Temple's inequality for a quartic-plus-sextic potential in two dimensions

(a) A particle in two dimensions has H = −∇² + V with V = 2r⁶ + r⁴/4 (ħ²/2m = 1). E₀ is its lowest energy. Enclose E₀ from the mean and variance of H in simple states, with a proved bound on the next level.
(b) E₀ is its lowest energy with angular momentum ℓ = 1. The rest is as in (a).

Bounds are rounded outwards (lower ones down, upper ones up), and energy variances are rounded up. Gaps and percentages come from the rounded numbers as printed.

(a) The ground state has no node, so work among radial states. Here ∇²ψ = ψ″ + ψ′/r, with weight r.

Let E₁ be the next level in this sector. The harmonic potential V₀ = 9r² has levels eₙ = 3(4n + 2). Since
  V − V₀ + 7 = 2r⁶ + r⁴/4 − 9r² + 7 = (r² − 6/5)²(2r² + 83/20) + (9/10)(r² − 16/15)² ≥ 0
min–max gives E₁ ≥ 18 − 7 = 11.

If E₁ ≥ ρ, then (H − E₀)(H − ρ) ≥ 0, so a state of mean energy η < ρ and variance σ² gives Temple's bounds η − σ²/(ρ − η) ≤ E₀ ≤ η. Take ρ = 11.

For ψ = φ = e^(−3r²/2), (H − 6)ψ = (2r⁶ + r⁴/4 − 9r²)φ. Averaging over the normalized φ², ⟨rⁿ⁺²⟩/⟨rⁿ⟩ = (n + 2)/6, so ⟨r²⟩ = 1/3, ⟨r⁴⟩ = 2/9, ⟨r⁶⟩ = 2/9, ⟨r⁸⟩ = 8/27, ⟨r¹⁰⟩ = 40/81 and ⟨r¹²⟩ = 80/81. Then
  (ψ, (H − 6)ψ) = ⟨2r⁶ + r⁴/4 − 9r²⟩ = 4/9 + 1/18 − 3 = −5/2
  ‖(H − 6)ψ‖² = ⟨4r¹² + r¹⁰ − 575r⁸/16 − 9r⁶/2 + 81r⁴⟩ = 320/81 + 40/81 − 575/54 − 1 + 18 = 583/54
so η = 6 − 5/2 = 7/2 and σ² = 583/54 − (5/2)² = 491/108. Thus E₀ ≥ 7/2 − (491/108)/(11 − 7/2) = 1172/405 > 2.893.

For ψ = (1 + 2r²)φ with φ = e^(−2r²), (H − 3)ψ = (4r⁸ + 5r⁶/2 − 127r⁴/4 + 26r² − 3)φ. Averaging over the normalized φ², ⟨rⁿ⁺²⟩/⟨rⁿ⟩ = (n + 2)/8, so ⟨r²⟩ = 1/4, ⟨r⁴⟩ = 1/8, ⟨r⁶⟩ = 3/32, ⟨r⁸⟩ = 3/32, ⟨r¹⁰⟩ = 15/128, ⟨r¹²⟩ = 45/256, ⟨r¹⁴⟩ = 315/1024 and ⟨r¹⁶⟩ = 315/512. Then
  ‖ψ‖² = ⟨4r⁴ + 4r² + 1⟩ = 1/2 + 1 + 1 = 5/2
  (ψ, (H − 3)ψ) = ⟨8r¹⁰ + 9r⁸ − 61r⁶ + 81r⁴/4 + 20r² − 3⟩ = 15/16 + 27/32 − 183/32 + 81/32 + 5 − 3 = 19/32
  ‖(H − 3)ψ‖² = ⟨16r¹⁶ + 20r¹⁴ − 991r¹²/4 + 197r¹⁰/4 + 17825r⁸/16 − 1666r⁶ + 1733r⁴/2 − 156r² + 9⟩ = 315/32 + 1575/256 − 44595/1024 + 2955/512 + 53475/512 − 2499/16 + 1733/16 − 39 + 9 = 4901/1024
so η = 3 + (19/32)/(5/2) = 259/80 and σ² = (4901/1024)/(5/2) − (19/80)² < 1.86. Thus E₀ ≥ 259/80 − 1.86/(11 − 259/80) = 9929/3312 > 2.997.

So 2.997 ≤ E₀ ≤ 3.238, a gap of 7.6% of the zero-point energy. Numerically (uncertified) E₀ ≈ 3.1909. On the same scale the lower bounds 2.893 and 2.997 miss it by 9.3% and 6.1%, and the upper bounds 3.500 and 3.238 by 9.7% and 1.5%. By Eckart's inequality the last state has a squared overlap of at least (ρ − η)/(ρ − E₀) ≥ (621/80)/(11 − 2.997) ≥ 0.969 with the true one.

(b) Writing ψ = re^(iθ)f(r) makes f a radial function in 4 dimensions, with ∇²f = f″ + 3f′/r and weight r³.

The harmonic potential V₀ = 9r² has levels eₙ = 3(4n + 4). Since
  V − V₀ + 7 = 2r⁶ + r⁴/4 − 9r² + 7 = (r² − 6/5)²(2r² + 83/20) + (9/10)(r² − 16/15)² ≥ 0
min–max gives E₁ ≥ 24 − 7 = 17.

Take ρ = 17.

For f = φ = e^(−3r²/2), (H − 12)f = (2r⁶ + r⁴/4 − 9r²)φ. Averaging over the normalized φ², ⟨rⁿ⁺²⟩/⟨rⁿ⟩ = (n + 4)/6, so ⟨r²⟩ = 2/3, ⟨r⁴⟩ = 2/3, ⟨r⁶⟩ = 8/9, ⟨r⁸⟩ = 40/27, ⟨r¹⁰⟩ = 80/27 and ⟨r¹²⟩ = 560/81. Then
  (f, (H − 12)f) = ⟨2r⁶ + r⁴/4 − 9r²⟩ = 16/9 + 1/6 − 6 = −73/18
  ‖(H − 12)f‖² = ⟨4r¹² + r¹⁰ − 575r⁸/16 − 9r⁶/2 + 81r⁴⟩ = 2240/81 + 80/27 − 2875/54 − 4 + 54 = 4435/162
so η = 12 − 73/18 = 143/18 and σ² = 4435/162 − (73/18)² = 3541/324. Thus E₀ ≥ 143/18 − (3541/324)/(17 − 143/18) = 9884/1467 > 6.73.

For f = (1 + r²)φ with φ = e^(−2r²), (H − 8)f = (2r⁸ + 9r⁶/4 − 63r⁴/4 + 8r²)φ. Averaging over the normalized φ², ⟨rⁿ⁺²⟩/⟨rⁿ⟩ = (n + 4)/8, so ⟨r²⟩ = 1/2, ⟨r⁴⟩ = 3/8, ⟨r⁶⟩ = 3/8, ⟨r⁸⟩ = 15/32, ⟨r¹⁰⟩ = 45/64, ⟨r¹²⟩ = 315/256, ⟨r¹⁴⟩ = 315/128 and ⟨r¹⁶⟩ = 2835/512. Then
  ‖f‖² = ⟨r⁴ + 2r² + 1⟩ = 3/8 + 1 + 1 = 19/8
  (f, (H − 8)f) = ⟨2r¹⁰ + 17r⁸/4 − 27r⁶/2 − 31r⁴/4 + 8r²⟩ = 45/32 + 255/128 − 81/16 − 93/32 + 4 = −73/128
  ‖(H − 8)f‖² = ⟨4r¹⁶ + 9r¹⁴ − 927r¹²/16 − 311r¹⁰/8 + 4545r⁸/16 − 252r⁶ + 64r⁴⟩ = 2835/128 + 2835/128 − 292005/4096 − 13995/512 + 68175/512 − 189/2 + 24 = 34107/4096
so η = 8 + (−73/128)/(19/8) = 2359/304 and σ² = (34107/4096)/(19/8) − (73/304)² < 3.45. Thus E₀ ≥ 2359/304 − 3.45/(17 − 2359/304) > 7.38.

So 7.38 ≤ E₀ ≤ 7.76, a gap of 5.0% of the height above the bottom of the well. Numerically (uncertified) E₀ ≈ 7.673. On the same scale the lower bounds 6.73 and 7.38 miss it by 12% and 3.8%, and the upper bounds 7.95 and 7.76 by 3.6% and 1.1%. By Eckart's inequality the last state has a squared overlap of at least (ρ − η)/(ρ − E₀) ≥ (2809/304)/(17 − 7.38) ≥ 0.96 with the true one.